Boundary terms in a cluster bound for the extended Hubbard model on a chain with four-rings and five sites per cell at n = 1

Spin-½ electrons move on an infinite one-dimensional lattice with sites A, B, C, D and E in each cell. Each cell's bonds, with the far end's cell offset in brackets, are of three types:
  α: A–B, A–D
  β: B–C, B–E, C–D, D–E
  γ: E–C(1)
Coordination numbers are 2 for A, and 3 for B, C, D and E.

  H = Σ_bonds [−t T_ij + V q_i q_j] + Σ_sites (U/2) q_i²,

with T_ij = Σ_σ (c†_iσ c_jσ + h.c.) and q_i = n_i − 1. Here t = 1, V = 2 and U = 6. There is n = 1 electron per site, and e is the ground-state energy per site.

Take the cluster A0 B0 C0 D0 E0 C1, with sites numbered 1 to 6 in that order. Sites are named by position, so B1 is site B of cell 1. Which equalities between the means of equivalent operators raise its lower bound on e most, once the weights of H's own terms are optimized?

Bounds are rounded outwards (lower ones down, upper ones up), and a tiny safety margin can shift even round values. Gaps and percentages come from the printed numbers.

Averaging a ground state over the lattice's symmetries keeps its energy and gives equivalent terms equal means. The equivalent sites are B ~ D and C ~ E. So if a cluster operator h has the same total coefficient, for each type of term, as one cell of H, then 5e = ⟨h⟩, which is at least the lowest level λ of h over all sectors of particle number and Sᶻ. Particle–hole symmetry makes a chemical potential unnecessary. A cluster's means refer to the lowest state of h, or to a mixture if there are several. The cluster has the bonds α 12 14, β 23 25 34 45, γ 56. Equal weights give
  h = −(T_12 + T_14 + T_23 + T_25 + T_34 + T_45 + T_56) + 3(q_1² + q_2² + q_4²) + 2(q_3² + q_5² + q_6²) + 2(q_1 q_2 + q_1 q_4 + q_2 q_3 + q_2 q_5 + q_3 q_4 + q_4 q_5 + q_5 q_6),
and e ≥ −0.7890. The largest sector has 400 states. Some of the means that should agree are (uncertified)
  q_3² 0.184, q_5² 0.323, q_6² 0.277;
  T_23 0.852, T_25 0.470;
  q_2 q_3 −0.082, q_2 q_5 −0.047.
The optimized weights round to
  h = −2(T_12 + T_14)/2 − 1.21(T_23 + T_34)/2 − 2.79(T_25 + T_45)/2 − T_56 + 3 q_1² + 6(q_2² + q_4²)/2 − 0.29 q_3² + 5.41 q_5² + 0.88 q_6² + 4(q_1 q_2 + q_1 q_4)/2 + 1.52(q_2 q_3 + q_3 q_4)/2 + 6.48(q_2 q_5 + q_4 q_5)/2 + 2 q_5 q_6.
With 0, 1, 2, … electrons the lowest levels are about 29.00, 14.30, 5.51, 0.39, −2.43, −3.496, −3.494, −3.496, −2.43, 0.39, 5.51, 14.30, 29.00. The proved minimum gives e ≥ −3.4964/5 ≥ −0.6993. A separate certificate, not shown, has less rounded coefficients, and its own minimum over all particle numbers gives −0.6988.

Upper bounds come from trial states. Uncorrelated sites, filled at random so as to minimize just the on-site terms, have energy 0. A Hartree–Fock state in a doubled cell (local spins up to 0.43, hardly any net spin) gives e ≤ −0.5544. Matrix-product states of bond dimension 16, 40 and 100 give e ≤ −0.6189, −0.6235 and −0.6241. A gap is the distance from a lower bound to −0.6241, relative to the energy 0.6241 gained over the uncorrelated sites.

If operators F and G are equivalent in the lattice, a multiple of F − G may be added to h, and the best one forces ⟨F⟩ = ⟨G⟩. Below, operators are averaged over the permutations generated by (2 4). We write S_i for the spin at i, X_ij = Σ_σ (c†_iσ c_jσ + h.c.)(n_i,−σ − ½), Y_ij = Σ_σ (c†_iσ c_jσ + h.c.)(n_i,−σ − n_j,−σ)² and S_ij = ½ c†_i σ c_j + h.c. (σ being the Pauli matrices). For the five types of operator whose means disagree most, among simple ones on up to three orbitals, imposing just the most violated relation gives
  S_3·S_24 − S_5·S_24, with mean 0.164: e ≥ −0.6906;
  S_2·S_13 − S_2·S_15, with mean 0.104: e ≥ −0.6932;
  S_2·S_5 − S_2·S_3, with mean 0.100: e ≥ −0.6921;
  Y_23 − Y_25, with mean 0.084: e ≥ −0.6897;
  X_13 − X_15, with mean 0.058: e ≥ −0.6948.
Each step below makes such trials and keeps the best, reoptimizing all coefficients. An arrow is a translation, and ~ another symmetry.
step | F | G | their sites | ⟨F⟩, ⟨G⟩ before | both after | lower bound | its rise as a share of the starting gap
1 | Y_23 | Y_25 | B0 C0 ~ B0 E0 | 0.657, 0.573 | 0.619 | −0.6897 | 12%
2 | X_31 | X_51 | C0 A0 ~ E0 A0 | 0.119, 0.087 | 0.098 | −0.6882 | 2.0%
3 | q_2² S_4·S_5 | q_2² S_3·S_4 | B0 D0 E0 ~ B0 C0 D0 | −0.028, −0.036 | −0.032 | −0.6876 | 0.8%
4 | S_3·S_15 | S_5·S_13 | C0 A0 E0 ~ E0 A0 C0 | −0.045, −0.050 | −0.047 | −0.6874 | 0.3%
5 | S_3·S_24 | S_5·S_24 | C0 B0 D0 ~ E0 B0 D0 | 0.037, 0.032 | 0.035 | −0.6873 | 0.1%
6 | X_35 | X_53 | C0 E0 ~ E0 C0 | 0.009, 0.006 | 0.007 | −0.6873 | 0%

Optimizing the weights of H's terms imposes 4 relations and gives −0.6988. Whole families, with P_ij = c†_i↑ c†_i↓ c_j↓ c_j↑ + h.c. and R_kij = c†_k↑ c†_k↓ (c_i↓ c_j↑ + c_j↓ c_i↑) + h.c., add to that:
family | more relations | lower bound | share of that gap closed
+ S_k·S_ij | 3 | −0.6885 | 14%
+ q_k² S_i·S_j | 7 | −0.6887 | 14%
+ Y_ij | 1 | −0.6897 | 12%
+ S_i·S_j | 2 | −0.6917 | 10%
+ X_ij | 3 | −0.6919 | 9.2%
+ q_i² q_j² | 2 | −0.6945 | 5.8%
+ q_k² T_ij | 4 | −0.6956 | 4.3%
+ q_i q_j | 1 | −0.6966 | 2.9%
+ R_kij | 3 | −0.6976 | 1.6%
+ P_ij | 2 | −0.6979 | 1.2%
+ q_k T_ij | 3 | −0.6980 | 1.1%
+ the families on up to two orbitals together | 11 | −0.6872 | 16%
+ the families on up to three orbitals together | 31 | −0.6872 | 16%
The first eight families' largest mismatches at the optimized weights are S_3·S_24 0.135 against S_5·S_24 −0.029; q_2² S_4·S_5 −0.017 against q_2² S_3·S_4 −0.053; Y_23 0.657 against Y_25 0.573; S_2·S_5 −0.200 against S_2·S_3 −0.300; X_13 0.136 against X_15 0.078; q_1² q_5² 0.025 against q_1² q_3² 0.014; q_5² T_12 0.129 against q_3² T_12 0.097; q_1 q_5 0.007 against q_1 q_3 −0.006.
The last row took 0.4 s from a warm start, and the six chosen relations reach 99.1% of its gain over their starting point.

The gap 0.0631 of the best bound splits among the terms of H by the difference of their uncertified means:
term | coefficient per site | mean in the bound | in the best trial state | part of the gap
q_i² on A | 0.6 | 0.1038 | 0.1396 | 0.0215
q_i² on B and D | 1.2 | 0.1820 | 0.1610 | −0.0252
q_i² on C and E | 1.2 | 0.2417 | 0.1985 | −0.0518
T_ij on α bonds | −0.4 | 0.6447 | 0.7620 | −0.0469
q_i q_j on α bonds | 0.8 | −0.0470 | −0.0624 | −0.0123
T_ij on β bonds | −0.8 | 0.7193 | 0.5852 | 0.1073
q_i q_j on β bonds | 1.6 | −0.0694 | −0.0467 | 0.0363
T_ij on γ bonds | −0.2 | 1.1156 | 1.0059 | 0.0219
q_i q_j on γ bonds | 0.4 | −0.1319 | −0.1012 | 0.0123

Result: −0.6872 ≤ e ≤ −0.6241, a gap of 10%. The lower bound comes from adding the families on up to two orbitals together, by a separate certificate that is not shown. The best mean-field energy found, −0.5544, is too high by 0.0697 to 0.1328.